The transverse-field Ising model on a strip of 11 edge-sharing triangles, at Γ = 4

With Pauli matrices on 13 sites, H = C − Γ Σ Xᵢ and C = Σ J ZᵢZⱼ over 23 bonds:
J = 1 on the path 1–2–…–13, 1–3, 2–4, 3–5, 4–6, 5–7, 6–8, 7–9, 8–10, 9–11, 10–12, 11–13
Bound the lowest energy E₀.

Bounds are rounded outwards (lower ones down, upper ones up), and the values g(b) are rounded down before they are summed. Errors come from the printed bounds.

C is least, −11, in 16 configurations, such as {1,4,5,8,11,12} down, which frustrates 2–3, 4–5, 6–7, 7–9, 9–10, 11–12. So −11 − 13×4 = −63 ≤ E₀ ≤ −52, the energy with every X = 1. Give each site half of its bonds' energy, of size at most ½Σ|J|. Xᵢ anticommutes with that, so E₀ ≥ −2×√(4² + 1²) − 2×√(4² + 1.5²) − 9×√(4² + 2²) ≥ −57.040.

No off-diagonal element is positive, so E₀ ≥ min Hψ/ψ over configurations, for any ψ > 0 (Barta). Take ψ = r^(C/2) with r = 0.895. If flipping site i raises C by 2bᵢ, then Hψ/ψ = Σ g(bᵢ) with g(b) = −b/2 − 4×0.895ᵇ, which is at least −4.567 at b = 4, −4.368 at 3, −4.205 at 2, −4.08 at 1, −4 at 0, −3.97 at −1, −3.994 at −2, −4.08 at −3, −4.235 at −4. The worst configuration at each value of C:
C | configurations | down spins of the worst | Hψ/ψ
−11 | 16 | {1,4,5,8,11,12} | g(4) + 8g(2) + 2g(1) + 2g(0) ≥ −54.367
−9 | 150 | {2,3,5,6,8,9,11,12} | 3g(4) + 2g(2) + 2g(1) + 6g(0) ≥ −54.271
−7 | 524 | {1,4,8,11,12} | 2g(4) + 4g(2) + 2g(1) + 3g(0) + 2g(−2) ≥ −54.102
−5 | 1016 | {1,4,7,10} | 3g(4) + g(2) + g(1) + 5g(0) + g(−1) + 2g(−2) ≥ −53.944
−3 | 1356 | {2,3,6,9} | 2g(4) + 3g(2) + g(1) + 3g(0) + 3g(−2) + g(−3) ≥ −53.891
−1 | 1408 | {1,4,5,8} | g(4) + 5g(2) + g(1) + g(0) + 3g(−2) + g(−3) + g(−4) ≥ −53.969
1 | 1200 | {1,8,11,12} | g(4) + 4g(2) + g(1) + g(0) + g(−1) + 3g(−2) + 2g(−4) ≥ −53.889
3 | 932 | {1,4,7} | 2g(4) + g(2) + g(1) + 3g(0) + 3g(−2) + g(−3) + 2g(−4) ≥ −53.951
5 | 680 | {2,3,6} | g(4) + 3g(2) + g(1) + g(0) + 3g(−2) + g(−3) + 3g(−4) ≥ −54.029
7 | 400 | {2…9,11,12} | g(4) + 2g(2) + g(1) + g(0) + g(−1) + 3g(−2) + 4g(−4) ≥ −53.949
9 | 236 | {2,5} | g(4) + g(3) + 3g(0) + 3g(−2) + g(−3) + 4g(−4) ≥ −53.937
11 | 160 | {1,4} | g(4) + g(2) + g(1) + g(0) + 3g(−2) + g(−3) + 5g(−4) ≥ −54.089
13 | 60 | {2,3} | 2g(2) + g(1) + g(0) + 2g(−2) + g(−3) + 6g(−4) ≥ −53.968
15 | 24 | {3} | g(4) + g(0) + g(−1) + 3g(−2) + g(−3) + 6g(−4) ≥ −54.009
17 | 24 | {2} | g(3) + g(0) + 3g(−2) + g(−3) + 7g(−4) ≥ −54.075
19 | 4 | {1} | g(2) + g(−1) + 2g(−2) + g(−3) + 8g(−4) ≥ −54.123
23 | 2 | {} | 2g(−2) + 2g(−3) + 9g(−4) ≥ −54.263
So Barta's bound is E₀ ≥ −54.367.

The eigenvector certifies −53.23718 ≤ E₀ ≤ −53.23717. It has mean X ≈ 0.98, and weight ≈ 0.0068 on the 16 minima of C. Optimized Barta and Rayleigh bounds, with sizes counted after symmetry, and errors from that upper end relative to the 1.23717 that it gains below −52:
  log ψ ∝ C (1 parameter): −54.339 (89%) and −53.2287 (0.68%)
  a weight per bond (12 parameters): −54.120 (71%) and −53.2301 (0.57%)
  + ZᵢZⱼ at distance 2 (22 parameters, 1 s): −53.366 (10%) and −53.23700 (0.014%)
  + all ZᵢZⱼ (42 parameters, 1 s): −53.300 (5.1%) and −53.23713 (<0.01%)
  + any function of each bᵢ (53 parameters, 3 s): −53.251 (1.1%) and −53.23717 (<0.01%)
Minimizing ⟨H⟩ subject only to ⟨O†O⟩ ≥ 0 needs no enumeration. It gives −53.257 (1.6%; 133 moments) with O spanned by 1 and single Paulis, −53.257 (1.6%; 355 moments, 0.2 s) with bond ZZ too and −53.23730 (0.011%; 2784 moments, 13 s) with all bond strings.

The two simple lower bounds at other fields, each retuned, with wC shared out among the sites and the rest bounded by C's minimum:
Γ | w | anticommutation ≥ | r | Barta ≥ | E₀ ≤
0.25 | 0.1 | −13.91 | 0.524 | −12.34 | −11.68
1 | 0.3 | −22.48 | 0.724 | −18.92 | −16.84
3 | 0.9 | −45.44 | 0.8671 | −41.95 | −40.58
10 | 1 | −132.11 | 0.9534 | −131.05 | −130.53